Lowest level of a bridge between two quantum wells with 250 meV barriers

In this cross-section the outer rectangles reach to infinity. The inner columns are 3, 6 and 5 nm wide, and the inner row is 3 nm high.

  1   [2]   3   [4]   5
  6   [7]  [8]  [9]  10
 11  [12]  13  [14]  15

Brackets mark the well material, with V = 0 and effective mass m = 0.045. Elsewhere V = 250 meV and m = 0.08. Bound the lowest level E of −∇·c∇ + V in the plane, where c = (38.1/m) meV·nm², and its binding energy below the continuum of the quantum wells. Then bound the probabilities of some well-occupied rectangles.

Bounds, including those on the binding energy and probabilities, are rounded outwards (lower ones down, upper ones up). Gaps, binding energies and the probabilities' ranges come from the printed bounds.

In meV and nm, c = 846.7 in the well and 476.3 outside. Motion along any one column or row costs at least that line's one-dimensional lowest level ε.

line | well widths | ε ≥
column 1, 6, 11 | no well | 250
column 2, 7, 12 | unbounded | 0
column 3, 8, 13 | 3 nm | 136
column 4, 9, 14 | unbounded | 0
column 5, 10, 15 | no well | 250
row 1, 2, 3, 4, 5 | 3 nm and 5 nm | 86.6
row 6, 7, 8, 9, 10 | 14 nm | 23.4
row 11, 12, 13, 14, 15 | 3 nm and 5 nm | 86.6

The outermost lines put the continuum's edge between 86.6142 and 86.6143. With ε as the potential along the other axis, and the smaller c throughout, the adiabatic bound is E ≥ 64.4 by columns and 72.9 by rows. Hard walls around a 5 nm strip give E ≤ 846.7×π²/25 ≤ 334.3, too high to show binding.

Hersch's method gives each shared border its own number p, and adds p∫ψ² over that border to the energy on one side and −p∫ψ² on the other, which changes nothing in total. Each rectangle then separates into intervals with these Robin coefficients at their ends (c∂ψ/∂n + pψ = 0), and E is at least the lowest rectangle's level. The table gives each interval's two coefficients and its ground state, with rounded constants and coordinates measured within the rectangle, and adds up the exact levels, each rounded down.

rectangle | x ends: ground state | y ends: ground state | level ≥
1 | (open, −275): exp(0.577x) | (−55, open): exp(−0.115y) | 250 − 158.8 − 6.4 = 84.8
2 | (275, 140): cos(0.376x − 0.71) | (−180, open): exp(−0.213y) | 119.5 − 38.3 = 81.2
3 | (−140, −250): cosh(0.531x − 0.62) | (−125, open): exp(−0.262y) | 250 − 134.4 − 32.9 = 82.7
4 | (250, 280): cos(0.314x − 0.76) | (−45, open): exp(−0.0531y) | 83.2 − 2.4 = 80.8
5 | (−280, open): exp(−0.588x) | (−20, open): exp(−0.0420y) | 250 − 164.7 − 0.9 = 84.4
6 | (open, −310): exp(0.651x) | (55, 55): cos(0.270y − 0.40) | 250 − 201.8 + 34.6 = 82.8
7 | (310, −190): sinh(0.175x + 0.52) | (180, 180): cos(0.358y − 0.54) | −26.0 + 108.2 = 82.2
8 | (190, −70): sin(0.0628x + 0.27) | (125, 125): cos(0.303y − 0.45) | 3.3 + 77.5 = 80.8
9 | (70, 290): cos(0.251x − 0.32) | (45, 45): cos(0.186y − 0.28) | 53.4 + 29.2 = 82.6
10 | (−290, open): exp(−0.609x) | (20, 20): cos(0.166y − 0.25) | 250 − 176.6 + 13.0 = 86.4
11 | (open, −275): exp(0.577x) | (open, −55): exp(0.115y) | 250 − 158.8 − 6.4 = 84.8
12 | (275, 140): cos(0.376x − 0.71) | (open, −180): exp(0.213y) | 119.5 − 38.3 = 81.2
13 | (−140, −250): cosh(0.531x − 0.62) | (open, −125): exp(0.262y) | 250 − 134.4 − 32.9 = 82.7
14 | (250, 280): cos(0.314x − 0.76) | (open, −45): exp(0.0531y) | 83.2 − 2.4 = 80.8
15 | (−280, open): exp(−0.588x) | (open, −20): exp(0.0420y) | 250 − 164.7 − 0.9 = 84.4

Hence E ≥ 80.8, set by rectangles 4, 8 and 14. Subdividing tightens this. Each row below uses the optimal p on its grid for the lower bound, and Rayleigh–Ritz with piecewise biquadratic functions for the upper one. Those end in exponential tails.

parts per inner side | per open side | numbers p | lower | upper | gap/binding | time
1 | 1 | 22 | 81.48 | 87.35 | 234% | 8 ms
2 | 2 | 104 | 83.71 | 84.56 | 34% | 20 ms
4 | 4 | 448 | 84.00 | 84.16 | 6.4% | 50 ms
8 | 8 | 1856 | 84.081 | 84.114 | 1.3% | 0.2 s
16 | 17 | 8068 | 84.1021 | 84.1099 | 0.31% | 1.0 s

It binds by 2.5043 to 2.5122 meV (the table divides by the first), where the adiabatic bound allows 13.8 and the certificate 5.9.

Add a potential ±v where the ground state has probability P. As a trial state it gives E(±v) ≤ E ± vP, so with E ≤ 84.1099, Hersch's lower bounds on E(+v) and E(−v) confine P.

place | v | E(+v) ≥ | E(−v) ≥ | proved range of P | best trial state
4 | 1 | 84.3986 | 83.7309 | 28.8% to 37.9% | 33.4%
9 | 5 | 84.6085 | 83.5002 | 9.9% to 12.2% | 11.0%
3 | 5 | 84.2995 | 83.8488 | 3.7% to 5.3% | 4.5%
8 | 5 | 84.2999 | 83.8453 | 3.8% to 5.3% | 4.5%
the barrier | 5 | 84.9064 | 83.2428 | 15.9% to 17.4% | 16.6%